When does the well e^(−r) + 30e^(−6r) first bind in the s wave? Pointwise and averaged bounds

Take H = −∇² − g v(r) (ħ = 1, mass ½) in the continuum in three dimensions, with v(r) = e^(−r) + 30e^(−6r). Bound states with ℓ = 0 appear at g = g₁, g₂, …. Write the radial function at zero energy as f/r, and bound g₁ by iterating from f₀ = 1. Compare the start 1 − e^(−2r), and the case of v multiplied by e^(−r).

Bounds are rounded outwards (lower ones down, upper ones up), and Temple's parameter ρ is rounded down. Errors and gaps come from the printed numbers.

Let h = Gf be the bounded solution of −h″ = v f with h(0) = 0. G has a positive kernel and eigenvalues 1/gⱼ, so g₁ lies between the extremes of f/Gf for any positive f (Collatz–Wielandt). Put fₙ₊₁ = Gfₙ.

v f₀ = e^(−r) + 30e^(−6r)
f₁ = 11/6 − e^(−r) − 5e^(−6r)/6
f₀/f₁ has its minimum 1/(11/6) = 6/11 ≈ 0.54545 at r = ∞, and diverges at r = 0. Indeed f₀ − (6/11)f₁ = z(6 + 5z⁵)/11 ≥ 0, with z = e^(−r).
v f₁ = 11e^(−r)/6 − e^(−2r) + 55e^(−6r) − 185e^(−7r)/6 − 25e^(−12r)
f₂ = 5429/2352 − 11e^(−r)/6 + e^(−2r)/4 − 55e^(−6r)/36 + 185e^(−7r)/294 + 25e^(−12r)/144
f₁/f₂ has its minimum (11/6)/(5429/2352) = 4312/5429 ≈ 0.79425 at r = ∞, and has its maximum, from the slopes, 6/(337/84) = 504/337 ≈ 1.4955 at r = 0. Indeed f₁ − (4312/5429)f₂ = z(1 − z)(44574 + 25170z + 25170z² + 25170z³ + 25170z⁴ + 62315z⁵ + 13475z⁶ + 13475z⁷ + 13475z⁸ + 13475z⁹ + 13475z¹⁰)/97722 ≥ 0, with z = e^(−r).
v f₂ = 5429e^(−r)/2352 − 11e^(−2r)/6 + e^(−3r)/4 + 27145e^(−6r)/392 − 2035e^(−7r)/36 + 1195e^(−8r)/147 − 275e^(−12r)/6 + 134425e^(−13r)/7056 + 125e^(−18r)/24
f₃ = 332930293/128786112 − 5429e^(−r)/2352 + 11e^(−2r)/24 − e^(−3r)/36 − 27145e^(−6r)/14112 + 2035e^(−7r)/1764 − 1195e^(−8r)/9408 + 275e^(−12r)/864 − 134425e^(−13r)/1192464 − 125e^(−18r)/7776
f₂/f₃ has its minimum (5429/2352)/(332930293/128786112) ≈ 0.89289 at r = ∞, and has its maximum, from the slopes, (337/84)/(76507/19656) = 78858/76507 ≈ 1.0307 at r = 0. Then f₄ is found in the same way, but not written out.

G is symmetric, so aᵢ₊ⱼ = ∫₀^∞ v fᵢ fⱼ dr depends only on i + j, and each aₖ/aₖ₊₁ is a Rayleigh quotient above g₁.
a₀ = 1 + 5 = 6
a₁ = 11/6 − 1/2 + 55/6 − 185/42 − 25/12 = 337/84 ≈ 4.011905, a₀/a₁ = 504/337 ≈ 1.495549
a₂ = 76507/19656 ≈ 3.892298, a₁/a₂ = 78858/76507 ≈ 1.030729
a₃ ≈ 4.02068083, a₂/a₃ ≈ 0.9680693
a₄ ≈ 4.22226949, a₃/a₄ ≈ 0.9522559

Temple's inequality needs a number ρ ≤ g₂. Here Tr G = ∫ r v dr = 11/6 ≈ 1.8333, so g₁ ≤ a₁/a₂ ≤ 1.0308 gives g₂ ≥ 1/(11/6 − 1/1.0308) ≥ 1.15. Likewise Tr G² = 4429/3528 ≈ 1.2554 gives g₂ ≥ 1.78. With ρ = 1.78, g₁ ≥ (ρaₖ₊₁ − aₖ)/(ρaₖ₊₂ − aₖ₊₁) if the numerator is positive, and k = 0 gives about 1.14119/2.91638. The row for fₙ gives the extremes of fₙ₋₁/fₙ, and then Temple's lower and Rayleigh's upper bound from the unrounded moments up to a₂ₙ, each pair with its relative gap.

iterate | least ratio | greatest | gap/g₁ | Temple | Rayleigh | gap/g₁
f₁ | 0.545 | none | open | 0.391 | 1.031 | 68%
f₂ | 0.794 | 1.496 | 74% | 0.934 | 0.9523 | 1.9%
f₃ | 0.892 | 1.031 | 15% | 0.94463 | 0.94624 | 0.17%
f₄ | 0.928 | 0.969 | 4.3% | 0.945501 | 0.945658 | 0.017%

A validated node count gives 0.9455946 < g₁ < 0.9455947, and g₂ ≈ 3.012. Measured from the middle of that interval, the last step divided the least ratio's error by 3.0 and Rayleigh's by 10. Knowing g₂ ≥ 3.01 would raise Temple's bound at f₂ to 0.94493, and cut its error from 1.2% to 0.070%.

Starting instead from f₀ = 1 − e^(−2r):
v f₀ = e^(−r) − e^(−3r) + 30e^(−6r) − 30e^(−8r)
f₁ = 361/288 − e^(−r) + e^(−3r)/9 − 5e^(−6r)/6 + 15e^(−8r)/32
f₀/f₁ has its minimum 1/(361/288) = 288/361 ≈ 0.79778 at r = ∞, and has its maximum, from the slopes, 2/(23/12) = 24/23 ≈ 1.0435 at r = 0.
v f₁ = 361e^(−r)/288 − e^(−2r) + e^(−4r)/9 + 1805e^(−6r)/48 − 185e^(−7r)/6 + 365e^(−9r)/96 − 25e^(−12r) + 225e^(−14r)/16
f₂ = 130577/95256 − 361e^(−r)/288 + e^(−2r)/4 − e^(−4r)/144 − 1805e^(−6r)/1728 + 185e^(−7r)/294 − 365e^(−9r)/7776 + 25e^(−12r)/144 − 225e^(−14r)/3136
f₁/f₂ has its minimum (361/288)/(130577/95256) = 477603/522308 ≈ 0.91441 at r = ∞, and has its maximum, from the slopes, (23/12)/(3005/1512) = 2898/3005 ≈ 0.96439 at r = 0.
a₀ = 1 − 2/3 + 1/5 + 5 − 15/2 + 3 = 31/30 ≈ 1.033333
a₁ = 82697/76032 ≈ 1.087660, a₀/a₁ = 392832/413485 ≈ 0.9500514
a₂ ≈ 1.1488532, a₁/a₂ ≈ 0.9467358
So a₁/a₂ gives g₁ ≤ 0.9468, an error of 0.13% instead of 9.0%, and f₁/f₂ lies between 0.914 and 0.965, a gap of 5.4% instead of 74%.

For v multiplied by e^(−r), from f₀ = 1:
v f₀ = e^(−2r) + 30e^(−7r)
f₁ = 169/196 − e^(−2r)/4 − 30e^(−7r)/49
f₀/f₁ has its minimum 1/(169/196) = 196/169 ≈ 1.1598 at r = ∞, and diverges at r = 0. Indeed f₀ − (196/169)f₁ = z²(49 + 120z⁵)/169 ≥ 0, with z = e^(−r).
v f₁ = 169e^(−2r)/196 − e^(−4r)/4 + 2535e^(−7r)/98 − 795e^(−9r)/98 − 900e^(−14r)/49
f₂ = 2215441/4148928 − 169e^(−2r)/784 + e^(−4r)/64 − 2535e^(−7r)/4802 + 265e^(−9r)/2646 + 225e^(−14r)/2401
f₁/f₂ has its minimum (169/196)/(2215441/4148928) = 3577392/2215441 ≈ 1.6148 at r = ∞, and has its maximum, from the slopes, (67/14)/(30469/16464) = 78792/30469 ≈ 2.5860 at r = 0.
a₀ = 1/2 + 30/7 = 67/14 ≈ 4.785714
a₁ = 169/392 − 1/16 + 2535/686 − 265/294 − 450/343 = 30469/16464 ≈ 1.850644, a₀/a₁ = 78792/30469 ≈ 2.585973
a₂ = 17304457/17748192 ≈ 0.9749983, a₁/a₂ = 32845582/17304457 ≈ 1.898100
a₃ ≈ 0.5331875, a₂/a₃ ≈ 1.828622
a₄ ≈ 0.2935948, a₃/a₄ ≈ 1.816066
Tr G = 169/196 ≈ 0.86224 and g₁ ≤ a₁/a₂ ≤ 1.899 allow ρ = 2.97. Temple's quotient at f₂ is about 0.608569/0.338789, so the moments give 1.796 ≤ g₁ ≤ 1.8161, while f₁/f₂ lies between 1.61 and 2.59. These gaps are 1.1% and 54% of the node count's g₁ ≈ 1.813.